A moment hierarchy for spins 1/2 on a fullerene cage of 12 pentagons and 10 hexagons

All 40 sites have spin s = 1/2. H = Σ J Sᵢ·Sⱼ over 60 bonds:
J = 3 on the path 3–4–…–7, the path 35–36–…–39, 1–13, 1–16, 2–10, 3–17, 7–26, 8–9, 11–12, 13–14, 14–33, 15–20, 16–17, 18–19, 21–34, 22–40, 23–24, 25–26, 25–39, 27–28, 29–30, 31–32, 31–35, 32–33
J = −1 on the path 19–20–…–23, 1–2, 2–3, 4–8, 5–18, 6–24, 7–8, 9–10, 9–28, 10–11, 11–29, 12–13, 12–32, 14–15, 15–16, 17–18, 19–23, 24–25, 26–27, 27–38, 28–29, 30–31, 30–37, 33–34, 34–35, 36–40, 39–40
It has 1.1×10¹² states and 20 site symmetries. Enclose its ground-state energy E₀.

Bounds are rounded outwards (lower ones down, upper ones up). Gaps and percentages come from the printed bounds.

Luttinger–Tisza. As a matrix, J + diag(μ) ⪰ 0 for μ = 6.01 on {1,3…7,13,14,16,17,25,26,31,32,33,35…39}, 3.78 on {2,8,12,15,18,24,27,30,34,40} and 4.62 on {9,10,11,19…23,28,29}. Then H + ½Σ μSᵢ² is a sum of squares, and E₀ ≥ −½Σ μ s(s+1) = −½(20×6.01×0.75 + 10×3.78×0.75 + 10×4.62×0.75) ≥ −76.575. With s² instead, unentangled states have ⟨H⟩ ≥ −25.525.

Or split H into solvable pieces and their symmetry images, and add up the minima. S(A) sums the spins on the sites A:
  1.5 S₁·S(13,16) ≥ −1.5×(1/2)×(1 + 1) = −1.5 [20 images]
  −S₁·S₂ ≥ −(1/2)×(1/2) = −0.25 [20 images]
  3 S₂·S₁₀ ≥ −3×(1/2)×(1/2 + 1) = −2.25 [10 images]
  −S₉·S₁₀ ≥ −(1/2)×(1/2) = −0.25 [10 images]
Pairs in several pieces get their full J: 2×1.5 = 3 on 1–13, 1–16 (and pairs equivalent by symmetry). So E₀ ≥ −20×1.5 − 20×0.25 − 10×2.25 − 10×0.25 = −60. Luttinger–Tisza's optimum would make 1.5 S₁·S(13,16) ≈ −2.10, below its minimum.

Singlets on 1–16, 2–10, 3–17, 4–5, 6–7, 8–9, 11–12, 13–14, 15–20, 18–19, 21–34, 22–40, 23–24, 25–26, 27–28, 29–30, 31–35, 32–33, 36–37, 38–39 give E₀ ≤ −20×2.25 = −45.

Matrix-product states of spin 0 keeping 10, 30, 100 and 300 multiplets (45 s) certify E₀ ≤ −49.557, −49.812, −49.869 and −49.872. From below, minimize ⟨H⟩ over moments that obey ⟨O†O⟩ ≥ 0 for O in a growing span of operators, and two commutator conditions that any ground state meets. Quadratics are Sᵢ·Sⱼ, Sᵢ×Sⱼ and the symmetric traceless tensors SᵢᵃSⱼᵇ. Gaps are relative to the best trial energy, −49.872:
  the identity and the 40 spins, which is Luttinger–Tisza with the best μ (51 moments, <0.1 s): E₀ ≥ −76.488, gap 53%
  + quadratics on the 60 bonds (350 moments, 0.2 s): E₀ ≥ −50.588, gap 1.4%
  + quadratics on 180 pairs within distance 2 (2275 moments, 14 s): E₀ ≥ −50.354, gap 0.97%
  + ⟨[H, Sᵢ·Sⱼ×Sₖ]⟩ = 0 on connected sites (2275 moments, 14 s): E₀ ≥ −50.288, gap 0.83%
  + ⟨[O†, [H, O]]⟩ ≥ 0 on bonds (2275 moments, 17 s): E₀ ≥ −50.263, gap 0.78%
So −1.2566 ≤ E₀/40 ≤ −1.2468. Entanglement gains at least −25.525 + 49.872 = 24.347, and the enclosure's width, 0.391, is 1.6% of that.

The quadratics gain 26.134 in reaching −50.354. That bound falls to −50.361 (under 1% of the gain lost) without Sᵢ·Sⱼ, falls to −51.835 (6% of the gain lost) without Sᵢ×Sⱼ and falls to −50.357 (under 1% of the gain lost) without the tensors.

Uncertified mean ⟨Sᵢ·Sⱼ⟩ in the last relaxation (trial state in brackets), for 140 of the 780 pairs:
  distance 1: 0.041 (0.037) on 20 pairs like 1–2, −0.474 (−0.461) on 10 pairs like 1–13, −0.421 (−0.422) on 10 pairs like 1–16, −0.734 (−0.737) on 10 pairs like 2–10, 0.058 (0.053) on 10 pairs like 9–10
  distance 2: −0.160 (−0.141) on 10 pairs like 1–3, −0.038 (−0.038) on 20 pairs like 1–10
  distance 3: 0.125 (0.105) on 20 pairs like 1–4
  distance 4: −0.107 (−0.093) on 10 pairs like 1–5
  distance 5: 0.087 (0.079) on 20 pairs like 1–6
The pieces' gap of 20% arises as the trial state's unrounded correlations give 1.5 S₁·S(13,16) ≈ −1.33 against −1.5, −S₁·S₂ ≈ −0.04 against −0.25, 3 S₂·S₁₀ ≈ −2.21 against −2.25 and −S₉·S₁₀ ≈ −0.05 against −0.25.

With ⟨H⟩ at most the trial energy, quadratics and commutators certify that in any ground state ⟨Sᵢ·Sⱼ⟩, averaged over the 10 pairs like 9–10, is in [0.031, 0.083], out of [−0.75, 0.25]. Likewise S(S+1) ≤ 6.2, so the total spin is at most 2.